Four estimates tested against bounds for the transverse-field Ising model on an open chain of four sites

The bonds ⟨ij⟩ are 1–2, 2–3, 3–4. With Pauli matrices, H = Σ J ZᵢZⱼ − Σ h Xᵢ. On which side of the lowest eigenvalue E₀ do the usual estimates from three moments of a state φ fall?
  (a) J = −1 on 2–3 and −3 elsewhere; h = 1; φ is spread over all configurations
  (b) J = 2 on 2–3 and 1 elsewhere; h = 2; φ is built from a configuration of lowest energy

Bounds are rounded outwards (lower ones down, upper ones up), while estimates and Ritz values are rounded to the nearest. Percentages come from the rounded numbers as printed.

(a) No off-diagonal element is positive, so by Perron–Frobenius some ground state is nonnegative and has every symmetry. Up to the site permutation (1 4)(2 3), and flipping all spins, the amplitudes (with their weights) are ψ₁ on ↑↑↑↑ (2), ψ₂ on ↓↑↑↑ (4), ψ₃ on ↑↓↑↑ (4), ψ₄ on ↓↓↑↑ (2), ψ₅ on ↓↑↓↑ (2), ψ₆ on ↓↑↑↓ (2). The weight w counts the configurations that share an amplitude. H is symmetric for the squared norm Σ wψ², and ⟨H⟩ = Σ wψ(Hψ)/Σ wψ². On the amplitudes, H acts as
  (Hψ)₁ = −7ψ₁ − 2ψ₂ − 2ψ₃
  (Hψ)₂ = −ψ₁ − ψ₂ − ψ₄ − ψ₅ − ψ₆
  (Hψ)₃ = −ψ₁ + ψ₃ − ψ₄ − ψ₅ − ψ₆
  (Hψ)₄ = −2ψ₂ − 2ψ₃ − 5ψ₄
  (Hψ)₅ = −2ψ₂ − 2ψ₃ + 7ψ₅
  (Hψ)₆ = −2ψ₂ − 2ψ₃ + 5ψ₆

φ = (1, 1, 1, 1, 1, 1) has Hφ = (−11, −5, −3, −9, 3, 1) and H²φ = (93, 21, 13, 61, 37, 21). Its means of H, H² and H³ are −64/16, 560/16, −3456/16, so its energy is η = −4, with variance σ² = 19 and third central moment κ = 76. In the span of φ and Hφ, the Ritz values are η + y ± √(y² + σ²) with y = κ/(2σ²), here −2 ± √(4 + 19) ≈ −6.796, 2.796, and φ's squared overlap with the lower state is p = [1 + y/√(y² + σ²)]/2 ≈ 0.709.

For any positive ψ, the lowest level is a weighted average of the entry-by-entry ratios Hψ/ψ, as the overlap of ψ with that nonnegative ground state shows. So the least ratio is a lower bound (Barta), while ⟨H⟩ is an upper bound. ψ = (58, 12, 10, 16, 3, 4) gives Hψ = (−450, −93, −71, −124, −23, −24), with ratios of about −7.76, −7.75, −7.1, −7.75, −7.67, −6. The least gives E₀ ≥ −225/29 ≥ −7.7587, and ⟨H⟩ = (−52200 − 4464 − 2840 − 3968 − 138 − 192)/(6728 + 576 + 400 + 512 + 18 + 32) ≤ −7.7186.

Hence −7.7587 ≤ E₀ ≤ −7.7186, a gap of 5.6% of the trial energy's depth below the best unsymmetrized configuration (at −7). Numerically (uncertified) E₀ ≈ −7.7224, so the lower bound has 91% of the slack.

Set against that enclosure, the estimates from φ (with the Ritz values and p unrounded) are
  Weinstein, η − σ: −8.359, below E₀
  Temple, η − σ²/(β − η) with the upper Ritz value for β: −6.796, above E₀
  Davidson, which multiplies the lower Ritz value's gain on η by 2 − p: −7.611, above E₀
  connected moments, η − σ⁴/κ: −8.750, below E₀
Temple's formula has returned the lower Ritz value, an upper bound: it needs a β that is at most the second level.

(b) Now
  (Hψ)₁ = 4ψ₁ − 4ψ₂ − 4ψ₃
  (Hψ)₂ = −2ψ₁ + 2ψ₂ − 2ψ₄ − 2ψ₅ − 2ψ₆
  (Hψ)₃ = −2ψ₁ − 2ψ₃ − 2ψ₄ − 2ψ₅ − 2ψ₆
  (Hψ)₄ = −4ψ₂ − 4ψ₃
  (Hψ)₅ = −4ψ₂ − 4ψ₃ − 4ψ₅
  (Hψ)₆ = −4ψ₂ − 4ψ₃

φ = (0, 0, 0, 0, 1, 0) has Hφ = (0, −2, −2, 0, −4, 0) and H²φ = (16, 4, 12, 16, 32, 16). Its means of H, H² and H³ are −8/2, 64/2, −384/2, so η = −4, with σ² = 16 and κ = 64. The Ritz values are −2 ± √(4 + 16) ≈ −6.472, 2.472, and p ≈ 0.724.

ψ = (22, 27, 43, 32, 59, 32) gives Hψ = (−192, −236, −376, −280, −516, −280), with ratios of about −8.73, −8.74, −8.74, −8.75, −8.75, −8.75. The least gives E₀ ≥ −35/4 = −8.75, and ⟨H⟩ = (−8448 − 25488 − 64672 − 17920 − 60888 − 17920)/(968 + 2916 + 7396 + 2048 + 6962 + 2048) ≤ −8.7445.

Hence −8.75 ≤ E₀ ≤ −8.7445, a gap of 0.12% of the trial energy's depth below the best unsymmetrized configuration (at −4). Numerically E₀ ≈ −8.74456, so the lower bound has 99% of the slack.

Set against that enclosure, the estimates from φ (with the Ritz values and p unrounded) are
  Weinstein: −8.000, above E₀
  Temple: −6.472, above E₀
  Davidson: −7.155, above E₀
  connected moments: −8.000, above E₀
Weinstein's interval η ± σ always holds some level, but here not the lowest.